Choosing moments to bound the energy of an acyclic C₁₄H₁₆ non-Kekulé diradical in the Hubbard model

The molecule is C₁₄H₁₆, with the SMILES [CH2]C([CH2])=CC(C=C)=CC=C(C=C)C=C. Its 14 carbons, numbered in that order, have one π orbital each, and the 13 bonds are 1–2–3, 4–5–6–7, 8–9–10–11–12, 13–14, 2–4, 5–8 and 10–13. The Hamiltonian is H = −t Σ hᵢⱼ + U Σ nᵢ↑nᵢ↓, where hᵢⱼ = Σσ (c†ᵢσ cⱼσ + h.c.) hops along a bond. Here t = 1 and U = 8, so energies are in units of t.

E₀ is the lowest energy of this finite lattice model with 14 π electrons. Which of 11 families of constraints raise a lower bound on it most?

Bounds are rounded outwards (lower ones down, upper ones up). Unless stated otherwise, gaps and percentages come from the printed numbers.

The Hückel levels are ±2.149, ±1.932, ±1.543, ±1 (twice), ±0.518 and 0 (twice), so 14 free electrons leave an open shell, with two in the two orbitals at 0, at a total of −16.28. With the interaction, the best determinant found, with Sᶻ = 1, gives E₀ ≤ −3.191, and a matrix-product state of bond dimension 200 gives E₀ ≤ −4.247. Their difference, 1.056, serves as the correlation energy.

A ground state makes the matrix ⟨A†B⟩ positive semidefinite for A, B in any list of operators, and has ⟨A†(Σnᵢ − 14)⟩ = 0, so the least ⟨H⟩ under these conditions is a lower bound. The first list has 1, cᵢσ, nᵢ, nᵢ↑nᵢ↓, cᵢ↑cᵢ↓, the spins Sᵢ and their adjoints. Averaging over spin rotations, particle–hole conjugation and the four permutations of the atoms that preserve H leaves 278 unknown moments, and the bound is −16.284, which up to rounding is no better than dropping the interaction. No state has the optimal moments found. They make atom 6 empty, single and double with probabilities p₀ = 0.000, p₁ = 1.000 and p₂ = 0.000, for which Cauchy–Schwarz limits √(⟨h₅₆⟩² + ⟨h₆₇⟩²) to √(8p₁)(√p₀ + √p₂) = 0.00, yet they have √(0.834² + 1.807²) = 1.99.

At atom 2 the equations of motion are
  [c₂↑, H] = −c₁↑ − c₃↑ − c₄↑ + 8n₂↓c₂↑,
  [n₂↓c₂↑, H] = 8n₂↓c₂↑ − (n₂↓c₁↑ − S⁻₂c₁↓ + c†₁↓c₂↑c₂↓) − (n₂↓c₃↑ − S⁻₂c₃↓ + c†₃↓c₂↑c₂↓) − (n₂↓c₄↑ − S⁻₂c₄↓ + c†₄↓c₂↑c₂↓).
They suggest some of these 11 candidates, each taken together with adjoints, spin-rotated images and i ↔ j:
- Hubbard operators: nᵢ↓cᵢ↑ on the 14 atoms
- hops: Σσ c†ᵢσ cⱼσ on the 13 bonds
- spin-flip hops: c†ᵢ↑cⱼ↓ on the 13 bonds
- spin-dressed electrons: Sᶻᵢcⱼ↑ + S⁻ᵢcⱼ↓ on the 13 bonds
- charge-dressed electrons: nᵢcⱼ↑ on the 13 bonds
- pair-dressed holes: c†ⱼ↓cᵢ↑cᵢ↓ on the 13 bonds
- electron triples: cᵢ↑cᵢ↓cⱼ↑ on the 13 bonds
- exchange operators: Sᵢ·Sⱼ on the 13 bonds
- distant spin dressings: Sᶻᵢcₖ↑ + S⁻ᵢcₖ↓ on the 15 pairs i, k two bonds apart
- three-site operators: the spin-½ parts of c†cc, one factor per atom, on the 15 connected triples
- three-site density matrices: ρ ⪰ 0 on the 15 connected triples

Each round tries every candidate left. The table gives the share of the remaining gap that it closes, and the best is kept. A row ends when its family is kept, and too large means over 3500 moments. We stop after six rounds. Figures for sets whose bounds aren't printed use unrounded values.

candidate | round 1 | round 2 | round 3 | round 4 | round 5 | round 6
Hubbard operators | 89% | 31% | 10% | 26%
hops | 71% | 46%
spin-flip hops | 4% | 5% | 3% | 0% | 0% | 1%
spin-dressed electrons | 0% | 34% | 43%
charge-dressed electrons | 82% | 17% | 0% | 1% | 9% | 11%
pair-dressed holes | 66% | 1% | <0.1% | 1% | 13% | 15%
electron triples | 0% | 29% | 10% | 8% | 1% | 0.5%
exchange operators | 0% | 20% | 30% | 0% | 0% | 0%
distant spin dressings | 0% | 2% | 0.3% | 9% | 15%
three-site operators | 0% | 0% | 0.3% | 10% | 13% | too large
three-site density matrices | 91%

round | added | moments | largest block | seconds for the kept set | E₀ ≥ | gap/correlation energy
1 | three-site density matrices | 694 | 12 | 1.1 | −5.325 | 102%
2 | hops | 841 | 22 | 1.4 | −4.829 | 55%
3 | spin-dressed electrons | 987 | 31 | 1.9 | −4.580 | 32%
4 | Hubbard operators | 1112 | 42 | 2.1 | −4.493 | 23%
5 | distant spin dressings | 1599 | 64 | 3.8 | −4.457 | 20%
6 | pair-dressed holes | 2109 | 84 | 7.9 | −4.425 | 17%

The spin-dressed electrons work together with the three-site density matrices: they raise the bound by under 0.001 in round 1, but by 0.367 in round 2. Once the three-site density matrices are in, the gain from Hubbard operators falls from 10.720 to 0.338. Leaving one family out of the final set multiplies its gap by 1.24 (three-site density matrices), 1.00 (hops), 2.2 (spin-dressed electrons), 1.66 (Hubbard operators), 1.20 (distant spin dressings) and 1.18 (pair-dressed holes).

Here are some uncertified moments of the optima found, beside the symmetry-averaged trial state's.

moment | round 1 | round 2 | round 6 | trial state
⟨n₁↑n₁↓⟩ | 0.027 | 0.023 | 0.019 | 0.019
⟨n₂↑n₂↓⟩ | 0.056 | 0.058 | 0.051 | 0.049
⟨n₄↑n₄↓⟩ | 0.052 | 0.040 | 0.037 | 0.034
⟨n₅↑n₅↓⟩ | 0.057 | 0.055 | 0.050 | 0.047
⟨n₆↑n₆↓⟩ | 0.050 | 0.044 | 0.038 | 0.037
⟨h₁₂⟩ | 0.744 | 0.671 | 0.608 | 0.626
⟨h₂₄⟩ | 0.793 | 0.715 | 0.569 | 0.487
⟨h₄₅⟩ | 0.836 | 0.714 | 0.678 | 0.655
⟨h₅₆⟩ | 0.799 | 0.682 | 0.457 | 0.439
⟨h₅₈⟩ | 0.831 | 0.736 | 0.617 | 0.554
⟨S₁·S₂⟩ | −0.441 | −0.439 | −0.385 | −0.407
⟨S₂·S₄⟩ | −0.429 | −0.431 | −0.321 | −0.255
⟨S₄·S₅⟩ | −0.424 | −0.423 | −0.431 | −0.426
⟨S₅·S₆⟩ | −0.416 | −0.419 | −0.211 | −0.206

The mean occupations per one-electron orbital, each rounded on its own, are:

level | round 1 | round 2 | round 6 | trial state
−2.149 | 1.756 | 1.691 | 1.601 | 1.586
−1.932 | 1.718 | 1.652 | 1.576 | 1.549
−1.543 | 1.642 | 1.571 | 1.504 | 1.480
−1.000 | 1.442 | 1.408 | 1.428 | 1.411
−0.518 | 1.290 | 1.251 | 1.289 | 1.268
0.000 | 1.000 | 1.000 | 1.000 | 1.000
0.518 | 0.710 | 0.749 | 0.711 | 0.732
1.000 | 0.558 | 0.592 | 0.572 | 0.589
1.543 | 0.358 | 0.429 | 0.496 | 0.520
1.932 | 0.282 | 0.348 | 0.424 | 0.451
2.149 | 0.244 | 0.309 | 0.399 | 0.414

With the multipliers checked in interval arithmetic, the families kept give −4.425 ≤ E₀ ≤ −4.247. For other values of U, here is the bracket with the first list and Hubbard operators, and the share of it that one more family closes.

U | 1 | 2 | 4 | 16
E₀ ≤ | −13.258 | −10.801 | −7.409 | −2.214
E₀ ≥ | −13.623 | −11.560 | −8.679 | −3.100
hops | 0% | 0% | 0% | 0%
spin-flip hops | 0% | 0% | 0% | 0%
spin-dressed electrons | 59% | 58% | 55% | 59%
charge-dressed electrons | 15% | 17% | 18% | 17%
pair-dressed holes | 11% | 9% | 7% | 2%
electron triples | 0% | 0% | 0% | 0%
exchange operators | 0% | 0% | 0% | 0%
distant spin dressings | 48% | 40% | 31% | 11%
three-site operators | 11% | 14% | 14% | 5%
three-site density matrices | 24% | 27% | 34% | 52%